A strict-correlation bound on the ground state of three electrons hopping on 7 sites of a triangular lattice

A finite lattice model has three spin-polarized electrons, at most one per site. Along two unit vectors at 60°, the sites are A (1,0), B (2,0), C (3,0), D (0,1), E (1,1), F (2,1), G (1,2):

   A B C
  D E F
     G

The Coulomb pair energy 36/r is rounded to w = 36, 21, 18, 14 at squared distances r² = 1, 3, 4, 7. A neutralizing background, −(3/7)Σ_j w_ij, gives the rounded site energies v = A −71, B −80, C −61, D −63, E −86, F −78, G −64. With n_i counting the particles on site i, the Hamiltonian is Ĥ = T + Σ v_i n_i + W, where W is the total repulsion and T hops with amplitude −t = −2 along the bonds AB, AD, AE, BC, BE, BF, CF, DE, EF, EG, FG. E₀ is its lowest eigenvalue.

Bounds are rounded outwards (lower ones down, upper ones up). Gaps come from the printed numbers.

The pair energies are
   B  C  D  E  F  G
A 36 18 36 36 21 18
B    36 21 36 36 21
C       14 21 36 18
D          36 18 21
E             36 36
F                36

Upper bounds. Without hopping, the best configuration (list of occupied sites) is BDF, with repulsion 21 + 36 + 18 = 75 and site energy −221, so E₀ ≤ −146. A trial vector from diagonalizing 35 states gives E₀ ≤ −150.22, with ⟨n⟩ = A 0.22, B 0.80, C 0.15, D 0.74, E 0.16, F 0.53, G 0.41 (rounding makes them total 3.01). Gaps are relative to the 4.22 that hopping gains.

Lower bounds. For any potential u, Ĥ = (T + Σ (v_i + u_i) n_i) + (W − Σ u_i n_i). The first part describes free fermions, and is at least the sum of its lowest filled levels, which are rounded down here. The second is classical, and is at least its minimum over the 35 configurations.
1. Take u = 0. The filled levels sum to −88.11 − 80.40 − 77.17 = −245.68. The classical minimum is 53, at CDG. So E₀ ≥ −192.68 (gap 1006%).
2. Take u = −v, which leaves bare hopping. The filled levels sum to −6.89 − 2.56 − 1.24 = −10.69. The classical minimum is 75 − 221 = −146, at BDF. So E₀ ≥ −156.69 (gap 153%).
3. Take the mean field of the trial occupations, Σ_{j≠i} w_ij ⟨n_j⟩, rounded and shifted: u = (31, 11, 22, 0, 49, 22, 13). The filled levels sum to −69.81 − 63.34 − 56.80 = −189.95. The classical minimum is 75 − 102 = −27, at ACE. So E₀ ≥ −216.95 (gap 1581%).
4. Maximize over u, which is Kohn–Sham theory with the strictly correlated functional, and round: u = (10, 18, 0, 1, 27, 18, 6). The filled levels sum to −67.46 − 63.71 − 60.96 = −192.13. The classical minimum is 75 − 37 = 38, at ACE (tied with ACG, AEF, BDF and BDG). So E₀ ≥ −154.13 (gap 93%).

Before u is rounded, mixtures of the free ground states and of the classical minima share one density, A 0.44, B 0.56, C 0.33, D 0.56, E 0.31, F 0.48, G 0.32 (uncertified). The determinant of the filled levels is itself a trial state, with energy at most −146.1. The gap of 3.91 has two sources: the trial vector lies 1.91 above step 4's sum of levels and 2.00 above its classical minimum. Eight of the vector's likeliest configurations are
configuration | repulsion W | Σu | W − Σu above its minimum | probability
BDF | 21 + 36 + 18 = 75 | 37 | 0 | 0.400
BDG | 21 + 21 + 21 = 63 | 25 | 0 | 0.230
ABG | 36 + 18 + 21 = 75 | 34 | 3 | 0.055
ACG | 18 + 18 + 18 = 54 | 16 | 0 | 0.047
ACE | 18 + 36 + 21 = 75 | 37 | 0 | 0.034
BDE | 21 + 36 + 36 = 93 | 46 | 9 | 0.030
BEF | 36 + 36 + 36 = 108 | 63 | 7 | 0.027
ABF | 36 + 21 + 36 = 93 | 46 | 9 | 0.024

Changing the hopping, with u optimized anew and each gap relative to that hopping's gain:
t | E₀ ≥, with u = 0 | E₀ ≥, best u | E₀ ≤ | gap
1 | −191.5 | −149.30 | −147.15 | 187%
2 | −192.7 | −154.13 | −150.22 | 93%
8 | −212.5 | −185.24 | −179.90 | 16%
20 | −271.3 | −249.02 | −243.38 | 5.8%
80 | −589.1 | −569.37 | −563.51 | 1.4%